An expectation value from energy bounds for a quartic potential on the line

(a) A particle on the line has H = −d²/dx² + V with V = 9x⁴ − |x|³/2 + 9|x| (ħ²/2m = 1). E₀ is its lowest energy among odd states. Enclose ⟨|x|⟩₀, the average in the eigenstate of energy E₀.
(b) As in (a), with V = 9x⁴ − 4|x|³ + 9|x|.
(c) As in (a), with V = 9x⁴ − 9|x|³ + 9|x|.

Bounds are rounded outwards (lower ones down, upper ones up). Gaps and percentages come from the rounded numbers as printed.

(a) Writing ψ = xf(|x|) makes f a radial function in 3 dimensions, with ∇²f = f″ + 2f′/x and weight x². Below, x stands for |x|.

If H + λO ≥ e, then E₀ + λ⟨O⟩₀ ≥ e. With an upper bound on E₀, each sign of λ bounds ⟨O⟩₀ from one side. Here O = x. The state f = e^(−a²x²/2) has ⟨xⁿ⁺²⟩/⟨xⁿ⟩ = (n + 3)/(2a²) and ⟨x⟩ = 2/(√π·a), and kinetic energy 3a²/2. So ⟨H⟩ = 3a²/2 + 135/(4a⁴) − 2/(√π·a³) + 18/(√π·a), which has a minimum near a = 2.04, and a = 2 gives E₀ ≤ 6 + 135/64 − 1/(4√π) + 9/√π < 13.047. That decimal is used below.

For real W(x), integrating ‖f′ + Wf‖² by parts gives H = A†A + U, with A = d/dx + W and U = V + div W − W², where div W = W′ + 2W/x (it is enough to treat f that vanish near x = 0). As A†A ≥ 0, H ≥ inf U, and a number lies under U if the difference can be written with no negative term.

With λ = 9, V becomes 9x⁴ − x³/2 + 18x. For W = 35x/8 + 7/32,
  div W = 105/8 + 7/(16x) and W² = 1225x²/64 + 245x/128 + 49/1024
  U = 9x⁴ − x³/2 − 1225x²/64 + 2059x/128 + 13391/1024 + 7/(16x)
  x(U − 281/16) = 9x⁵ − x⁴/2 − 1225x³/64 + 2059x²/128 − 4593x/1024 + 7/16 = (x − 7/10)²[(x − 1/4)²(9x + 63/5) + 4(x − 3/20)² + 523x/1600 + 43/2800] + 1031x²/112000 + 2467x/640000 ≥ 0
so H + 9O ≥ 281/16 > 17.562. Hence ⟨O⟩₀ ≥ (281/16 − 13.047)/9 = 9031/18000 > 0.501.

With λ = −9, V becomes 9x⁴ − x³/2. For W = 2x² + 3x/2 + 1/5,
  div W = 8x + 9/2 + 2/(5x) and W² = 4x⁴ + 6x³ + 61x²/20 + 3x/5 + 1/25
  U = 5x⁴ − 13x³/2 − 61x²/20 + 37x/5 + 223/50 + 2/(5x)
  x(U − 38/5) = 5x⁵ − 13x⁴/2 − 61x³/20 + 37x²/5 − 157x/50 + 2/5 = (x − 3/10)²[5x(x − 7/8)² + (21/4)(x − 431/480)² + 2201/307200] + (23/200)(x − 2/5)² ≥ 0
so H − 9O ≥ 38/5 = 7.6. Hence ⟨O⟩₀ ≤ (38/5 − 13.047)/(−9) = 5447/9000 < 0.606.

So 0.501 ≤ ⟨|x|⟩₀ ≤ 0.606, a gap of 46% of the observable's standard deviation (0.230). Numerically (uncertified) ⟨|x|⟩₀ ≈ 0.5586. On the same scale the lower bound misses it by 25%, and the upper by 21%.

(b) The state f = e^(−a²x²/2) has ⟨xⁿ⁺²⟩/⟨xⁿ⟩ = (n + 3)/(2a²) and ⟨x⟩ = 2/(√π·a), and kinetic energy 3a²/2. So ⟨H⟩ = 3a²/2 + 135/(4a⁴) − 16/(√π·a³) + 18/(√π·a), which has a minimum near a = 1.93, and a = 19/10 gives E₀ ≤ 1083/200 + 337500/130321 − 16000/(6859√π) + 180/(19√π) < 12.034. That decimal is used below.

With λ = 8, V becomes 9x⁴ − 4x³ + 17x. For W = 15x/4 + 7/24,
  div W = 45/4 + 7/(12x) and W² = 225x²/16 + 35x/16 + 49/576
  U = 9x⁴ − 4x³ − 225x²/16 + 237x/16 + 6431/576 + 7/(12x)
  x(U − 487/30) = 9x⁵ − 4x⁴ − 225x³/16 + 237x²/16 − 14597x/2880 + 7/12 = (x − 2/3)²[9x(x − 1/3)² + 14(x − 403/1344)² + 1559/129024] + (1/8)(x − 3/8)² + 59x/8640 + 13/13824 ≥ 0
so H + 8O ≥ 487/30 > 16.233. Hence ⟨O⟩₀ ≥ (487/30 − 12.034)/8 = 6299/12000 > 0.524.

With λ = −8, V becomes 9x⁴ − 4x³ + x. For W = 19x²/10 + x + 3/10,
  div W = 38x/5 + 3 + 3/(5x) and W² = 361x⁴/100 + 19x³/5 + 107x²/50 + 3x/5 + 9/100
  U = 539x⁴/100 − 39x³/5 − 107x²/50 + 8x + 291/100 + 3/(5x)
  x(U − 689/100) = 539x⁵/100 − 39x⁴/5 − 107x³/50 + 8x² − 199x/50 + 3/5 = (x − 7/8)²[(x − 1/3)²(539x/100 + 1471/1200) + 4(x − 2/5)² + 163x/19200 + 2311/345600] + 59x/81920 + 491/819200 ≥ 0
so H − 8O ≥ 689/100 = 6.89. Hence ⟨O⟩₀ ≤ (689/100 − 12.034)/(−8) = 643/1000 = 0.643.

So 0.524 ≤ ⟨|x|⟩₀ ≤ 0.643, a gap of 49% of the observable's standard deviation (0.242). Numerically (uncertified) ⟨|x|⟩₀ ≈ 0.5896. On the same scale the lower bound misses it by 27%, and the upper by 22%.

(c) The state f = e^(−a²x²/2) has ⟨xⁿ⁺²⟩/⟨xⁿ⟩ = (n + 3)/(2a²) and ⟨x⟩ = 2/(√π·a), and kinetic energy 3a²/2. So ⟨H⟩ = 3a²/2 + 135/(4a⁴) − 36/(√π·a³) + 18/(√π·a), which has a minimum near a = 1.74, and a = 7/4 gives E₀ ≤ 147/32 + 8640/2401 − 2304/(343√π) + 72/(7√π) < 10.206. That decimal is used below.

With λ = 6, V becomes 9x⁴ − 9x³ + 15x. For W = 3x + 1/4,
  div W = 9 + 1/(2x) and W² = 9x² + 3x/2 + 1/16
  U = 9x⁴ − 9x³ − 9x² + 27x/2 + 143/16 + 1/(2x)
  x(U − 109/8) = 9x⁵ − 9x⁴ − 9x³ + 27x²/2 − 75x/16 + 1/2 = (x − 1/4)²[9x(x − 4/5)² + (99/10)(x − 71/80)² + 4491/64000] + (9/1280)(x − 13/12)² ≥ 0
so H + 6O ≥ 109/8 = 13.625. Hence ⟨O⟩₀ ≥ (109/8 − 10.206)/6 = 3419/6000 > 0.569.

With λ = −6, V becomes 9x⁴ − 9x³ + 3x. For W = 31x²/16 + 1/2,
  div W = 31x/4 + 1/x and W² = 961x⁴/256 + 31x²/16 + 1/4
  U = 1343x⁴/256 − 9x³ − 31x²/16 + 43x/4 − 1/4 + 1/x
  x(U − 463/80) = 1343x⁵/256 − 9x⁴ − 31x³/16 + 43x²/4 − 483x/80 + 1 = (x − 2/5)²[(x − 1)²(1343x/256 + 2361/640) + 2(x − 9/8)² + 81x/6400 + 43/16000] + 27/6250 ≥ 0
so H − 6O ≥ 463/80 > 5.787. Hence ⟨O⟩₀ ≤ (463/80 − 10.206)/(−6) = 8837/12000 < 0.737.

So 0.569 ≤ ⟨|x|⟩₀ ≤ 0.737, a gap of 62% of the observable's standard deviation (0.269). Numerically (uncertified) ⟨|x|⟩₀ ≈ 0.6596. On the same scale the lower bound misses it by 34%, and the upper by 29%.